The magnetization curve of a spin-½ Heisenberg strip with four sites, one square and one pendant spin per cell

Each cell n ∈ ℤ has spins aₙ, bₙ, cₙ and dₙ of length ½ (ħ = 1), and

H = H₀ − h Sᶻ_total, with H₀ = Σₙ [0.5 (aₙ·bₙ + bₙ·aₙ₊₁) + aₙ·cₙ + cₙ·aₙ₊₁ + cₙ·dₙ].

Bound M, the ground state's Sᶻ per cell, for h ≥ 0.

Bounds on energies, M and h are rounded outwards (lower ones down, upper ones up). Widths come from the printed bounds.

Let e(h) be the ground-state energy per cell. At h = 1.75, the translates of

K = 0.25 a₁·b₁ + 0.25 a₂·b₂ + 0.5 b₁·a₂ + 0.5 a₁·c₁ + 0.5 a₂·c₂ + c₁·a₂ + c₁·d₁ − 0.25 aᶻ₁ − 1.5 aᶻ₂ − 1.5 bᶻ₁ − 0.25 bᶻ₂ − 1.5 cᶻ₁ − 0.25 cᶻ₂ − 1.75 dᶻ₁

add up to H. The lowest sectors of K begin at −2.844 for total Sᶻ = ½ (35 states), −3.016 for 3/2 (21), −2.979 for 5/2 (7) and −2.5 for 7/2 (1). So e(1.75) ≥ −3.016.

Below, L ≤ e comes in the same way from clusters of up to ten spins, with the best added operator that cancels between translates. These are separate certificates, which are not printed, and L(1.75) = −2.965 improves on the bound from K. A matrix-product state with ⟨H₀⟩ ≤ ε and magnetization m (both rounded safely) gives e ≤ U = ε − hm, rounded up. Reversing all spins shows that M ≥ 0 for h > 0. A ground state at h is a trial state at h′, so (h′ − h)M ≤ U(h) − L(h′), and the best h′ on each side gives the last column. A cluster certificate proves M = 2 for h > 2.619.

h | ε | m | U | L | proved M
0 | −1.5338 | 0 | −1.5338 | −1.561 | within ±0.20
0.25 | −1.4997 | 0.2374 | −1.559 | −1.582 | 0 to 0.52
0.5 | −1.3771 | 0.5656 | −1.6599 | −1.688 | 0.31 to 0.83
0.75 | −1.2134 | 0.8303 | −1.8361 | −1.867 | 0.59 to 1.07
1 | −1.0707 | 1 | −2.0707 | −2.105 | 0.81 to 1.19
1.25 | −0.9729 | 1.0818 | −2.3251 | −2.371 | 0.91 to 1.28
1.5 | −0.8252 | 1.1896 | −2.6096 | −2.664 | 1.00 to 1.36
1.75 | −0.6648 | 1.2884 | −2.9195 | −2.965 | 1.09 to 1.47
2 | −0.4638 | 1.3954 | −3.2546 | −3.287 | 1.18 to 1.59
2.25 | −0.1872 | 1.5252 | −3.6189 | −3.65 | 1.32 to 1.72
2.5 | 0.2792 | 1.7206 | −4.0223 | −4.048 | 1.48 to 1.92
2.75 | 1 | 2 | −4.5 | −4.5 | 2

The trial magnetization rises at every step of this grid until it saturates.

At h = 1.25, the rows 0.75 and 1.75 give (−1.867 + 2.3251)/0.5 ≤ M ≤ (−2.3251 + 2.965)/0.5. That interval depends on the cluster (a run of sites in the order a₁, b₁, c₁, d₁, a₂, …) as follows. The row a₁…c₂ beats the −3.016 of K on the same cluster, because K has only simple weights and no other added operator.

best of up to three clusters of each length, by the sum of both L | L(0.75) | L(1.75) | M(1.25) | width, as a part of saturation | time
a₁…a₂ | −2.022 | −3.121 | 0.60 to 1.60 | 50% | 0.08 s
a₁…b₂ | −1.999 | −3.113 | 0.65 to 1.58 | 47% | 0.1 s
a₁…c₂ | −1.922 | −2.982 | 0.80 to 1.32 | 26% | 0.2 s
a₁…d₂ | −1.902 | −2.977 | 0.84 to 1.31 | 24% | 0.5 s
a₁…a₃ | −1.873 | −2.966 | 0.90 to 1.29 | 20% | 1 s
first table (up to 10 spins) | −1.867 | −2.965 | 0.91 to 1.28 | 19% | 7 s

The rounded table can't prove an exactly flat plateau, but it limits how wide one can be. A state of magnetization M has ⟨H₀⟩ ≥ L + hM for every row of the first table. To be a ground state it must lie at or below every trial energy, which is possible only between the fields listed here for chosen values of M.

M | ⟨H₀⟩ ≥ | lowest h | highest h
0 | −1.561 | 0 | (−1.4997 + 1.561)/0.2374 ≤ 0.26
1 | −1.105 | (−1.105 + 1.2134)/(1 − 0.8303) ≥ 0.63 | (−0.8252 + 1.105)/(1.1896 − 1) ≤ 1.48